A metal ion with 8 nuclei, in a field

An electron spin 1/2 has H = 600 Sᶻ + Σ A S·I (model values, MHz) with 1 × ⁵⁹Co (I = 7/2, A = 60), 1 × ¹H (I = 1/2, A = 24) and 6 × ¹⁴N (I = 1, A = 12). Bound the lowest energy E at M = Sᶻ + Σ Iᶻ = −9/2, −1/2 and 7/2.

Bounds are rounded outwards (lower ones down, upper ones up), and the pieces' minima and the coefficients in Hψ/ψ are rounded down. Gains and percentages come from the printed bounds.

A star of bonds has no sign problem, so by Perron–Frobenius each group's total spin K is maximal in the lowest state, K = (7/2, 1/2, 6). Give each a piece A S·K + βSᶻ − μm, with m = Sᶻ + Kᶻ. These sum to H − μM if Σβ = 600 + 2μ, and then E ≥ μM + the sum of their minima. Their lower Breit–Rabi levels are −A/4 − μm − ½√(A²(K+½)² + 2Aβm + β²), or AK/2 ± β/2 − μm in the stretched states m = ±(K+½). With μ = 0, β = (418, 91, 91) gives E ≥ −324.356 − 53.056 − 84.205 = −461.617 at every M.

Barta's bound is E ≥ min Hψ/ψ for any ψ > 0, with the off-diagonal elements made negative. View a group as 2K qubits with n up, and take ψ = Π zⁿ. To the diagonal energy, flip-flops add −Σ|A|z(2K − n)/2 with the electron up, and −Σ|A|n/(2z) with it down.

M = −9/2. The basis state Sᶻ = −1/2, Kᶻ = (5/2, −1/2, −6) gives E ≤ −(600 + 60×5/2 − 24×1/2 − 12×6)/2 = −333. With μ = −23.5 the minima are:
  A = 60, β = 479, at m = 2: −15 + 47 − ½√(240² + 114960 + 479²) ≥ −285.018
  A = 24, β = 1, at m = 0: −6 − ½√(24² + 1²) ≥ −18.011
  A = 12, β = 73, at m = −11/2: −3 − 129.25 − ½√(78² − 9636 + 73²) ≥ −153.328
So E ≥ −285.018 − 18.011 − 153.328 + 105.75 = −350.607. With z = (2.7, 0.41, 0.17), Hψ/ψ is at least:
  electron up, Σn = 5: −431.16 + 111n₁ + 16.92n₂ + 7.02n₃, least at (0, 0, 5): −396.06
  electron down, Σn = 6: −153 − 41.112n₁ − 41.269n₂ − 41.295n₃, least at (0, 0, 6): −400.77
So E ≥ −400.77 by Barta. Diagonalizing 24 states certifies [−350.4225, −350.4224], with ⟨Kᶻ⟩ ≈ (2.42, −0.48, −5.97).

M = −1/2. The basis state Sᶻ = −1/2, Kᶻ = (7/2, 1/2, −4) gives E ≤ −(600 + 60×7/2 + 24×1/2 − 12×4)/2 = −387. With μ = −7.2 the minima are:
  A = 60, β = 288.6, at m = 3: −15 + 21.6 − ½√(240² + 103896 + 288.6²) ≥ −240.780
  A = 24, β = 70, at m = 0: −6 − ½√(24² + 70²) ≥ −43.000
  A = 12, β = 227, at m = −7/2: −3 − 25.2 − ½√(78² − 19068 + 227²) ≥ −126.365
So E ≥ −240.780 − 43.000 − 126.365 + 3.6 = −406.545. With z = (2.86, 2.86, 2.33), Hψ/ψ is at least:
  electron up, Σn = 9: −649.68 + 115.8n₁ + 46.32n₂ + 19.98n₃, least at (0, 0, 9): −469.86
  electron down, Σn = 10: −153 − 40.49n₁ − 16.196n₂ − 8.576n₃, least at (7, 1, 2): −469.778
So E ≥ −469.86 by Barta. Diagonalizing 32 states certifies [−397.360, −397.359], with ⟨Kᶻ⟩ ≈ (3.44, 0.48, −3.94).

M = 7/2. The basis state Sᶻ = −1/2, Kᶻ = (7/2, 1/2, 0) gives E ≤ −(600 + 60×7/2 + 24×1/2)/2 = −411. With μ = −6 the minima are:
  A = 60, β = 281, at m = 3: −15 + 18 − ½√(240² + 101160 + 281²) ≥ −240.784
  A = 24, β = 70, at m = 0: −6 − ½√(24² + 70²) ≥ −43.000
  A = 12, β = 237, at m = −3/2: −3 − 9 − ½√(78² − 8532 + 237²) ≥ −127.889
So E ≥ −240.784 − 43.000 − 127.889 − 21 = −432.673. With z = (3.4, 10, 21), Hψ/ψ is at least:
  electron up, Σn = 13: −2193 + 132n₁ + 132n₂ + 132n₃, least at (7, 1, 5): −477
  electron down, Σn = 14: −153 − 38.824n₁ − 13.2n₂ − 6.286n₃, least at (7, 1, 6): −475.684
So E ≥ −477 by Barta. Diagonalizing 28 states certifies [−421.780, −421.779], with ⟨Kᶻ⟩ ≈ (3.44, 0.48, 0.06).

Each bound's distance from the upper end of E's enclosure, relative to that end's gain below the basis state. The last two bounds optimize a log ψ that is quadratic in the n's:
M | gain | pieces | Barta | quadratic, lower | quadratic, upper
−9/2 | 17.4224 | 1.1% | 289% | −350.4273 (0.028%) | −350.4220 (<0.01%)
−1/2 | 10.359 | 89% | 700% | −401.46 (40%) | −397.326 (0.32%)
7/2 | 10.779 | 101% | 512% | −425.92 (38%) | −421.752 (0.25%)